Tsirelson's bound for a Bell operator with 5 + 3 observables

Hermitian operators Aᵢ on one system and Bⱼ on another all square to 1. Let E₀ be the least mean of H over all such operators and all states. Does the bound for numbers ±1 still hold?
  (a) H = A₁(2B₁ + B₂) + A₂(B₁ + B₂ − 3B₃) + A₃(2B₁ + B₂ + B₃) + A₄(3B₁ + 2B₂ + 3B₃) + A₅(3B₁ − B₃)
  (b) H = A₁(B₁ + B₂) + A₂(B₁ − B₂ + 2B₃) + A₃(2B₁ + B₂ − B₃) + A₄(2B₁ − B₂ + 2B₃) + A₅(2B₁ + B₃)
  (c) H = A₁(2B₁ + 3B₂) + A₂(B₁ + B₂ − 2B₃) + A₃(B₁ + 2B₂ − B₃) + A₄(2B₁ + B₂ − B₃) + A₅(3B₁ + 3B₃)
  (d) H = A₁(B₁ + B₂) + A₂(B₁ − B₂ + B₃) + A₃(B₁ + B₂ + B₃) + A₄(B₁ − B₂ − B₃) + A₅(B₁ − B₃)

Bounds are rounded outwards (lower ones down, upper ones up). Percentages come from the rounded numbers as printed.

(a) Write H = Σ AᵢCᵢ. With numbers ±1, the best A's give −Σ|Cᵢ|, and B₁ = 1 loses nothing. The signs of the B's give Σ|Cᵢ| = 18 for +++, 16 for ++−, 12 for +−+, 10 for +−−. So classically H ≥ −18.

For operators, with braces for anticommutators,
  C₁² = 5 + 2{B₁, B₂}
  C₂² = 11 + {B₁, B₂} − 3{B₁, B₃} − 3{B₂, B₃}
  C₃² = 6 + 2{B₁, B₂} + 2{B₁, B₃} + {B₂, B₃}
  C₄² = 22 + 6{B₁, B₂} + 9{B₁, B₃} + 6{B₂, B₃}
  C₅² = 10 − 3{B₁, B₃}
Weights are chosen roughly in proportion to 1/√⟨Cᵢ²⟩ at a numerical minimum of ⟨H⟩. The anticommutators cancel or fit into squares: W = 4C₁² + 4C₂² + 3C₃² + 2C₄² + 4C₅² = 166 + 30{B₁, B₂} + 3{B₂, B₃} = 232 − [30(B₁ − B₂)² + 3(B₂ − B₃)²] ≤ 232. As ⟨AᵢCᵢ⟩² ≤ ⟨Cᵢ²⟩, Cauchy–Schwarz gives ⟨H⟩² ≤ (1/4 + 1/4 + 1/3 + 1/2 + 1/4)·232 = 1102/3, and E₀ ≥ −19.1660.

In a singlet, spin components along unit vectors a and b have the mean product −a·b, so an Aᵢ along Cᵢ gives minus its length. With Pauli matrices Z and X, take B₁ = Z, B₂ = Z, B₃ = (1/2)Z + (√3/2)X. Then
  C₁ = 3Z, of length 3
  C₂ = (1/2)Z − (3√3/2)X, of length √7
  C₃ = (7/2)Z + (√3/2)X, of length √13
  C₄ = (13/2)Z + (3√3/2)X, of length 7
  C₅ = (5/2)Z − (√3/2)X, of length √7
and ⟨H⟩ = −10 − 2√7 − √13 ≤ −18.8970, which breaks the classical bound.

Hence −19.1660 ≤ E₀ ≤ −18.8970, a gap of 30% of the trial state's violation of the classical bound (18.897 − 18 = 0.897).

(b) The signs of the B's give Σ|Cᵢ| = 12 for +++, 10 for ++−, 12 for +−+, 4 for +−−. So classically H ≥ −12.

For operators,
  C₁² = 2 + {B₁, B₂}
  C₂² = 6 − {B₁, B₂} + 2{B₁, B₃} − 2{B₂, B₃}
  C₃² = 6 + 2{B₁, B₂} − 2{B₁, B₃} − {B₂, B₃}
  C₄² = 9 − 2{B₁, B₂} + 4{B₁, B₃} − 2{B₂, B₃}
  C₅² = 5 + 2{B₁, B₃}
Then W = 6C₁² + 2C₂² + 4C₃² + 2C₄² + 3C₅² = 81 + 8{B₁, B₂} + 10{B₁, B₃} − 12{B₂, B₃} = 113 − [(2/5)(−4B₁ + 5B₂ + 6B₃)² + (1/15)(3B₁ − 2B₃)² + (1/3)B₃²] ≤ 113. So ⟨H⟩² ≤ (1/6 + 1/2 + 1/4 + 1/2 + 1/3)·113 = 791/4, and E₀ ≥ −√791/2 ≥ −14.0624.

Take B₁ = Z, B₂ = X, B₃ = (3/5)Z − (4/5)X. Then
  C₁ = Z + X, of length √2
  C₂ = (11/5)Z − (13/5)X, of length √290/5
  C₃ = (7/5)Z + (9/5)X, of length √130/5
  C₄ = (16/5)Z − (13/5)X, of length √17
  C₅ = (13/5)Z − (4/5)X, of length √185/5
and ⟨H⟩ ≤ −13.9438, which breaks the classical bound.

Hence −14.0624 ≤ E₀ ≤ −13.9438, a gap of 6.1% of the trial state's violation of the classical bound (13.9438 − 12 = 1.9438).

(c) The signs of the B's give Σ|Cᵢ| = 15 for +++, 17 for ++−, 11 for +−+, 5 for +−−. So classically H ≥ −17.

For operators,
  C₁² = 13 + 6{B₁, B₂}
  C₂² = 6 + {B₁, B₂} − 2{B₁, B₃} − 2{B₂, B₃}
  C₃² = 6 + 2{B₁, B₂} − {B₁, B₃} − 2{B₂, B₃}
  C₄² = 6 + 2{B₁, B₂} − 2{B₁, B₃} − {B₂, B₃}
  C₅² = 18 + 9{B₁, B₃}
Then W = 3C₁² + 4C₂² + 4C₃² + 4C₄² + 4C₅² = 183 + 38{B₁, B₂} + 16{B₁, B₃} − 20{B₂, B₃} = 270 − [(1/9)(−16B₁ + 20B₂ + 9B₃)² + (1/207)(23B₁ − 22B₂)² + (5/23)B₂²] ≤ 270. So ⟨H⟩² ≤ (1/3 + 1/4 + 1/4 + 1/4 + 1/4)·270 = 360, and E₀ ≥ −6√10 ≥ −18.9737.

Take B₁ = Z, B₂ = (12/13)Z + (5/13)X, B₃ = −(5/13)Z − (12/13)X. Then
  C₁ = (62/13)Z + (15/13)X, of length √4069/13
  C₂ = (35/13)Z + (29/13)X, of length √2066/13
  C₃ = (42/13)Z + (22/13)X, of length 2√562/13
  C₄ = (43/13)Z + (17/13)X, of length √2138/13
  C₅ = (24/13)Z − (36/13)X, of length 12√13/13
and ⟨H⟩ ≤ −18.9353, which breaks the classical bound.

Hence −18.9737 ≤ E₀ ≤ −18.9353, a gap of 2.0% of the trial state's violation of the classical bound (18.9353 − 17 = 1.9353).

(d) The signs of the B's give Σ|Cᵢ| = 7 for +++, 7 for ++−, 5 for +−+, 7 for +−−. So classically H ≥ −7.

For operators,
  C₁² = 2 + {B₁, B₂}
  C₂² = 3 − {B₁, B₂} + {B₁, B₃} − {B₂, B₃}
  C₃² = 3 + {B₁, B₂} + {B₁, B₃} + {B₂, B₃}
  C₄² = 3 − {B₁, B₂} − {B₁, B₃} + {B₂, B₃}
  C₅² = 2 − {B₁, B₃}
Then W = 2C₁² + 2C₂² + C₃² + C₄² + 2C₅² = 20. So ⟨H⟩² ≤ (1/2 + 1/2 + 1 + 1 + 1/2)·20 = 70, and E₀ ≥ −√70 ≥ −8.3667.

Take B₁ = Z, B₂ = X, B₃ = X. Then
  C₁ = Z + X, of length √2
  C₂ = Z, of length 1
  C₃ = Z + 2X, of length √5
  C₄ = Z − 2X, of length √5
  C₅ = Z − X, of length √2
and ⟨H⟩ = −1 − 2√2 − 2√5 ≤ −8.3005, which breaks the classical bound.

Hence −8.3667 ≤ E₀ ≤ −8.3005, a gap of 5.1% of the trial state's violation of the classical bound (8.3005 − 7 = 1.3005).